A renormalized lower bound for the spin-1 XX chain with single-ion anisotropy

Each site n ∈ ℤ has a spin Sₙ of length 1 (ħ = 1), and

H = Σₙ [SˣₙSˣₙ₊₁ + SʸₙSʸₙ₊₁ + (Sᶻₙ)²].

Bound the ground-state energy per site, e, by consistent marginals that a matrix-product tensor compresses.

Bounds are rounded outwards (lower ones down, upper ones up). Gaps come from the printed numbers.

Turning every second spin by π about y makes the summand −SˣₙSˣₙ₊₁ + SʸₙSʸₙ₊₁ + (Sᶻₙ)², and all below is in that frame. Take the matrix-product state with A(+) = [[−4, 3], [3, 0]], A(0) = [[8, 0], [0, −4]] and A(−) = [[−4, −3], [−3, 0]]. On the entries 11, 12, 22 of a symmetric M, its transfer map M → ΣAMAᵀ is [[96, 0, 18], [0, −14, 0], [18, 0, 16]], with leading eigenvalue 56 + 2√481 ≈ 99.86. Contracting with the fixed point [[0.823, 0], [0, 0.177]] (shown rounded) on both sides gives ⟨SˣₙSˣₙ₊₁⟩ = 0.78527, ⟨SʸₙSʸₙ₊₁⟩ = −0.27080 and ⟨(Sᶻₙ)²⟩ = 0.38029, so e ≤ −0.6757. Bond dimension χ = 48 gives e ≤ −0.6995. The best product state found has −0.5625, which puts the correlation energy at about 0.1370. Gaps to −0.6995, in brackets below, are fractions of that.

Minimizing the energy over density matrices of a window whose left and right marginals agree gives e ≥ −1.00001 on 2 sites (219%), −0.817 on 3 (86%), −0.764 on 4 (47%) and −0.740 on 5 (30%), the last in 1 s.

Beyond four sites, keep only ω = (1⊗W⊗1)ρ(1⊗W⊗1)ᵀ, of side 9χ², where W sends the inner spins to the product of their matrices: ++ → [[25, −12], [−12, 9]], +0 → [[−32, −12], [24, 0]], +− → [[7, 12], [−12, −9]], 0+ → [[−32, 24], [−12, 0]], 00 → [[64, 0], [0, 16]], 0− → [[−32, −24], [12, 0]], −+ → [[7, −12], [12, −9]], −0 → [[−32, 12], [−24, 0]], −− → [[25, 12], [12, 9]], and so on. If R and L multiply in one more spin's matrix on the right and on the left, the next length's ω′ ⪰ 0 has tr_right ω′ = (1⊗R)ω(1⊗R)ᵀ and tr_left ω′ = (L⊗1)ω(L⊗1)ᵀ. The state is also averaged over the rotation by π about z and the rotation by π about x, which the four-site ρ must respect. The true state meets all these conditions whatever the tensor, so each entry below is a lower bound on e. A column ends when it stalls, closes the gap or grows costly.

sites | side of ρ | the tensor above | a χ = 3 tensor with energy −0.6954
6 | 729 | −0.728 (21%), 0.1 s | −0.728 (21%), 1 s
8 | 6561 | −0.719 (14%), 0.2 s | −0.715 (11%), 2 s
12 | 3¹² | −0.714 (11%), 0.4 s | −0.7067 (5.3%), 5 s
16 | 3¹⁶ | −0.713 (9.9%), 0.5 s | −0.7042 (3.4%), 9 s
24 | 3²⁴ | −0.712 (9.1%), 0.9 s | −0.7028 (2.4%), 16 s
32 | 3³² | −0.712 (9.1%), 1 s | not run

Compression leaves a gap of 0.0033 at best in this table, 12 times smaller than the 0.0405 of five full sites. A random χ = 2 tensor gives −0.734 (25%) on 12 sites. Altogether −0.7028 ≤ e ≤ −0.6995. The lower bound comes from the table's entry for 24 sites and χ = 3, and the upper from the state with χ = 48, by separate certificates that are not printed.

uncertified mean, in the turned frame | optimum on 24 sites, χ = 3 | a trial state of large χ
SˣₙSˣₙ₊₁ | 0.5246 | 0.5202
SʸₙSʸₙ₊₁ | −0.5209 | −0.5203
(Sᶻₙ)² | 0.3428 | 0.3410